Certifying the spin gap of an acyclic C₁₄H₁₆ hydrocarbon in the Hubbard model

The molecule is C₁₄H₁₆, with the SMILES C=CC=C(C=C)C(C=C)=C(C=C)C=C. Its 14 carbons, numbered in that order, have one π orbital each, and the 13 bonds are 1–2–3–4–5–6, 7–8–9, 10–11–12, 13–14, 4–7, 7–10 and 10–13. The Hamiltonian is H = −Σ tᵢⱼhᵢⱼ + U Σ nᵢ↑nᵢ↓, where hᵢⱼ = Σσ (c†ᵢσ cⱼσ + h.c.) hops along a bond. The hopping tᵢⱼ is 0.9 on 2–3, 4–5, 4–7, 7–8, 10–11 and 10–13, and 1.1 on the other bonds, with U = 1.5.

For 14 π electrons in this finite lattice model, E(M) is the lowest energy with Sᶻ = M, that is, with total spin at least M. Is the ground state a singlet, and by what margin?

Bounds are rounded outwards (lower ones down, upper ones up). Gaps and percentages come from the rounded numbers.

The Hückel levels are ±2.222, ±1.759, ±1.363, ±1.257, ±1.100, ±0.717 and ±0.369, so 14 free electrons close a shell below a gap of 0.738. Atom by atom, the frontier orbitals are (0.36, 0.12, −0.39, −0.23, 0.07, 0.21, 0.31, −0.10, −0.29, 0.37, −0.12, −0.34, −0.12, −0.34) at −0.369 and (0.36, −0.12, −0.39, 0.23, 0.07, −0.21, 0.31, 0.10, −0.29, −0.37, −0.12, 0.34, −0.12, 0.34) at 0.369. Atoms 1, 3, 5, 7, 9, 11 and 13 form one sublattice, against seven in the other, so Lieb's theorem gives S = 0, but not the size of the gap.

Free electrons have −17.57 at M = 0 and −16.84 at M = 1. With the interaction, matrix-product states of bond dimension 200 give E(0) ≤ −13.007 and E(1) ≤ −12.385.

The trial states suggest Δ = E(1) − E(0) ≈ 0.622, but a positive lower bound on Δ needs a lower bound on E(1) above −13.007. We minimize ⟨H⟩ over moments for which ⟨A†B⟩ is a positive semidefinite matrix, and verify the dual solution in interval arithmetic. The sector enters as ⟨A†Z⟩ = 0 for Z = Σnᵢ − 14 and, for M = 1, the total Sᶻ − 1. Moments are averaged over particle–hole conjugation and the symmetry (11↔13, 12↔14). Rung 0 draws A and B from 1, cᵢσ, nᵢ, nᵢ↑nᵢ↓, cᵢ↑cᵢ↓ and the spins Sᵢ, and each later rung adds a family, all together with adjoints, spin-rotated images and i ↔ j.

rung | added | moments | seconds | E(0) ≥ | E(1) ≥ | Δ ≥ | Δ ≤
0 | – | 325 and 574 | 0.4 | −17.575 | −16.838 | −3.831 | 5.190
1 | nᵢ↓cᵢ↑ on the 14 atoms | 424 and 779 | 0.5 | −13.301 | −12.819 | 0.188 | 0.916
2 | Sᶻᵢcⱼ↑ + S⁻ᵢcⱼ↓ on the 13 bonds | 754 and 1478 | 2.4 | −13.126 | −12.568 | 0.439 | 0.741
3 | Sᶻᵢcₖ↑ + S⁻ᵢcₖ↓ on the 15 pairs i, k two bonds apart | 1390 and 2804 | 13 | −13.063 | −12.518 | 0.489 | 0.678
4 | c†ⱼ↓cᵢ↑cᵢ↓ on the 13 bonds | 2086 and 4269 | 34 | −13.059 | −12.497 | 0.510 | 0.674

Rung 1 is the first to prove Δ > 0, and the last bracket is 26% as wide as the expected gap. So the ground state is a singlet, and these bounds put every other spin at least 0.510 higher. The differences of each rung's two lower bounds, 0.482, 0.558, 0.545 and 0.562 from rung 1 on, are only estimates. At rung 2, a rotation-invariant mixture with only ⟨S²⟩ ≥ 2 has 754 moments and gives E(1) ≥ −13.126, a loss of 0.558.

Some uncertified moments at rung 4, beside the symmetry-averaged trial states', are:

moment | M = 0, optimum | M = 0, trial | M = 1, optimum | M = 1, trial
⟨Sᶻ₁⟩ | 0.000 | 0.000 | 0.154 | 0.153
⟨Sᶻ₂⟩ | 0.000 | 0.000 | −0.009 | −0.021
⟨Sᶻ₃⟩ | 0.000 | 0.000 | 0.166 | 0.184
⟨Sᶻ₄⟩ | 0.000 | 0.000 | 0.046 | 0.038
⟨Sᶻ₅⟩ | 0.000 | 0.000 | 0.003 | −0.004
⟨Sᶻ₆⟩ | 0.000 | 0.000 | 0.060 | 0.042
⟨Sᶻ₇⟩ | 0.000 | 0.000 | 0.097 | 0.107
⟨Sᶻ₈⟩ | 0.000 | 0.000 | −0.004 | −0.012
⟨h₁₂⟩ | 1.713 | 1.735 | 1.535 | 1.571
⟨h₂₃⟩ | 0.823 | 0.796 | 1.011 | 0.992
⟨h₃₄⟩ | 1.496 | 1.525 | 1.144 | 1.132
⟨h₄₅⟩ | 0.719 | 0.705 | 0.815 | 0.770
⟨h₄₇⟩ | 0.766 | 0.737 | 1.006 | 1.074
⟨h₅₆⟩ | 1.761 | 1.770 | 1.671 | 1.721
⟨h₇₈⟩ | 0.751 | 0.733 | 0.881 | 0.862
⟨h₇,₁₀⟩ | 1.400 | 1.433 | 0.970 | 0.905

For other values of U the first rungs give these lower bounds on Δ.

U | E(0) ≤ | E(1) ≤ | difference | rung 1 | rung 2
1 | −14.379 | −13.726 | 0.653 | 0.408 | 0.548
2 | −11.780 | −11.188 | 0.592 | −0.019 | 0.335
4 | −8.162 | −7.692 | 0.470 | −0.558 | 0.022
8 | −4.720 | −4.429 | 0.291 | −0.707 | −0.161
16 | −2.471 | −2.316 | 0.155 | −0.476 | −0.132